Quantum energy of a crystal with the simple cubic structure at T = 1/4

An infinite crystal has lattice vectors (1, 0, 0), (0, 1, 0) and (0, 0, 1), with A of mass 1 at (0, 0, 0). Each pair along a unit vector n has energy ½κ(n·(u − u′))² in its displacements, with κ = 1 at distance 1 and κ = 1 at distance √2. With ħ and Boltzmann's constant 1, bound W, the excess of the quantum over the classical mean energy per mode.

Bounds are rounded outwards (lower ones down, upper ones up), and the gaps between them come from the printed numbers.

W is the mean of g = T(y coth y − 1), y = 2√x, over the eigenvalues x = ω² of D, the matrix of force constants. As a sum of 2Tx/(x + ν²) over Matsubara frequencies ν, g(x) has derivatives of alternating sign. Since (a − b)² ≤ 2a² + 2b² for each spring, x is at most twice the highest ω² of one atom with the rest clamped, so x ≤ 12.

Each site has 18 springs of 1, so its own block of D has eigenvalues 6, 6, 6 and it adds to tr D² 3×6² + 18×1 = 126.

For k = 0, 1, …, the moments mₖ = ⟨xᵏ⟩ begin 1, 6, 42, 326, 2721, 23911, 218087, 8181127/4. The means of (12 − x)xᵏ begin 6, 30, 178, 1191, 8741, 68845.

A Gauss, Radau or Lobatto rule replaces the spectrum by a few weighted nodes with the same moments up to order K, fixing none, one or both ends of x's range as nodes. The others are the roots of a polynomial that is orthogonal under the weight which vanishes at those ends. The rule integrates a Hermite interpolant of g, whose remainder has one sign, so rules with a node at 0 give lower bounds and the others upper bounds.
K = 1: Lobatto gives (1/2) g(0) + (1/2) g(12), so W ≥ 0.741.
   Gauss gives g(6), so W ≤ 0.975.
K = 2: Radau gives (1/7) g(0) + (6/7) g(7), so W ≥ 0.919.
   Radau gives (6/7) g(5) + (1/7) g(12) ≈ 0.744279 + 0.211722, so W ≤ 0.957.
K = 3: Lobatto gives (7/89) g(0) + 0.8334 g(89/15) + (8/91) g(12) ≈ 0 + 0.807 + 0.130, so W ≥ 0.937.
   Gauss, from the roots of 3x² − 37x + 96, gives 0.533942 g((37 − √217)/6) + 0.46606 g((37 + √217)/6) ≈ 0.38131 + 0.56774, so W ≤ 0.950.
K = 4: Radau, from the roots of 96x² − 1317x + 4003, gives (133/4003) g(0) + 0.6199 g(4.546) + 0.3469 g(9.173) ≈ 0 + 0.5061 + 0.4386, so W ≥ 0.9447.
   Radau, from the roots of 12x² − 129x + 289, gives 0.39842 g(3.1824) + 0.561067 g(7.56755) + (19/469) g(12) ≈ 0.25634 + 0.63148 + 0.06004, so W ≤ 0.9479.
K = 5: Lobatto, from the roots of 578x² − 7176x + 19631, gives 0.02288 g(0) + 0.52440 g(4.0697) + 0.42873 g(8.3456) + 0.02399 g(12) ≈ 0 + 0.39818 + 0.51210 + 0.03555, so W ≥ 0.9458.
   Gauss, from the roots of 38x³ − 672x² + 3443x − 4822, gives 0.1962 g(2.295) + 0.56230 g(5.7139) + 0.24153 g(9.6749) ≈ 0.10026 + 0.53157 + 0.31525, so W ≤ 0.9471.
K = 6: Radau, from the roots of 33754x³ − 675456x² + 4135804x − 7558291, gives 0.0143968 g(0) + 0.351866 g(3.36981) + 0.454372 g(6.65221) + 0.179365 g(9.98912) ≈ 0 + 0.23541 + 0.47240 + 0.23861, so W ≥ 0.94642.
   Radau, from the roots of 1078x³ − 17100x² + 76564x − 89503, gives 0.124144 g(1.83204) + 0.542457 g(5.04162) + 0.319861 g(8.98905) + 0.013538 g(12) ≈ 0.053732 + 0.473543 + 0.399540 + 0.020064, so W ≤ 0.94688.

Gaps are relative to the last row's midpoint, W ≈ 0.947, and some odd K are skipped.
K | W ≥ | W ≤ | gap/W
6 | 0.94642 | 0.94688 | 0.049%
7 | 0.94658 | 0.94677 | 0.020%
8 | 0.946660 | 0.946733 | 0.0077%
10 | 0.946699 | 0.946711 | 0.0013%
12 | 0.9467045 | 0.9467065 | 0.00021%
These rules and 12 exact moments took 0.2 s. The Wigner–Kirkwood series begins 2 − 56/15 + 10432/945 − 58048/1575 ≈ −27.55, with growing terms. Over a range of T, K = 8 gives:
T | W ≥ | W ≤
1 | 0.450603 | 0.450604
1/2 | 0.724228 | 0.724229
1/4 | 0.946660 | 0.946733
1/8 | 1.07007 | 1.07065
1/16 | 1.1321 | 1.1332

The derivatives of √x alternate too, so the K = 12 rules put the zero-point energy per mode at 1.19509 ≤ ⟨ω⟩/2 ≤ 1.19548.